Stability against breakup of charges (+3, −1, −1, −1) of masses (10, 2, 1, 1) in a plane

Four point charges move in a continuous plane, with H = Σ pᵢ²/2mᵢ + Σᵢ<ⱼ qᵢqⱼ/rᵢⱼ and ħ = 1. Particles 1 to 4 have charges +3, −1, −1, −1 and masses 10, 2, 1, 1. E is the bottom of the spectrum, at zero total momentum, with identical particles symmetric in space. Labels such as 12 name groups of particles. Is there a bound state, and by how much?

All bounds are rounded outwards (lower ones down, upper ones up). Percentages come from the printed numbers and, except the first trial function's, are rounded down.

By the HVZ theorem the continuum starts at the lowest breakup into two fragments. A trial energy proves binding only against lower bounds on those. A fragment with no attraction counts as 0, and a pair with attraction −g/r and ν = 1/mᵢ + 1/mⱼ has −2g²/ν. Triples are bounded below by a verified local energy (Barta) or by their pairs. Upper bounds come from Gaussians or from their own breakups. Rounded outwards:
12: g = 3, ν = 0.6, energy −30
13, 14: g = 3, ν = 1.1, energy [−16.364, −16.363]
123, 124: [−39.040, −38.920], at least 29% below its pair 12
134: [−26.873, −26.815], at least 63% below its pair 13

The breakups, up to symmetry, are:
fragments | their charges | energy
123 + 4 | +1, −1 | [−39.040, −38.920]
12 + 34 | +2, −2 | −30
134 + 2 | +1, −1 | [−26.873, −26.815]
13 + 24 | +2, −2 | [−16.364, −16.363]
234 + 1 | −3, +3 | 0
The lowest is 123 + 4. If the lowest breakup has oppositely charged fragments, their 1/r tail binds them. Here every breakup is of that type. So the system is bound whatever a trial function gives.

A first trial function is exp(−Σ aᵢⱼrᵢⱼ²), with a₁₂ = 38, a₁₃ = a₁₄ = 4.2 and the rest zero. Its kinetic energy is Σaν ≈ (38 × 0.6 + 2 × 4.2 × 1.1) ≈ 32.0. Each ⟨1/r⟩ is √(2π/Ω), where Ω is the pair's resistance in a network of conductances aᵢⱼ: Ω₁₂ = 0.02632, Ω₁₃ = Ω₁₄ = 0.2381, Ω₂₃ = Ω₂₄ = 0.2644, Ω₃₄ = 0.4762. The potential energy is −3 × 15.45 − 6 × 5.137 + 2 × 4.875 + 3.632 ≈ −63.8. The total, about −31.8, is 19% short of −39.040.

Sums of such Gaussians, symmetrized and with every aᵢⱼ locally optimized as a random search adds terms, under a growing cap on their widths, give in ball arithmetic the upper bounds U. Margins are relative, and rounded down.
Gaussians | U | margin below −39.040 | below −38.920 (no proof) | seconds
1 | −33.3 | −14.8% | −14.5% | 0.02
3 | −40.6 | 3.99% | 4.31% | 0.07
8 | −42.8 | 9.63% | 9.96% | 0.3
20 | −43.318 | 10.9% | 11.3% | 0.8
60 | −43.404 | 11.1% | 11.5% | 2.2
200 | −43.410 | 11.1% | 11.5% | 9.6

U first passes −39.040 with three Gaussians. The system is bound, by at least 4.37. A separate splitting of H into triples gives E ≥ −44.04, so the binding energy is at most 5.12.

In the last trial state (⟨1/r⟩ is rounded so as to raise the energy, and ⟨r⟩ is uncertified):
pairs | qᵢqⱼ | ⟨1/r⟩ | ⟨r⟩ | ⟨r⟩ of the pair alone
12 | −3 | 18.801 | 0.110 | 0.100
13, 14 | −3 | 7.6646 | 0.287 | 0.183
23, 24 | +1 | 5.8236 | 0.316 | –
34 | +1 | 3.9219 | 0.438 | –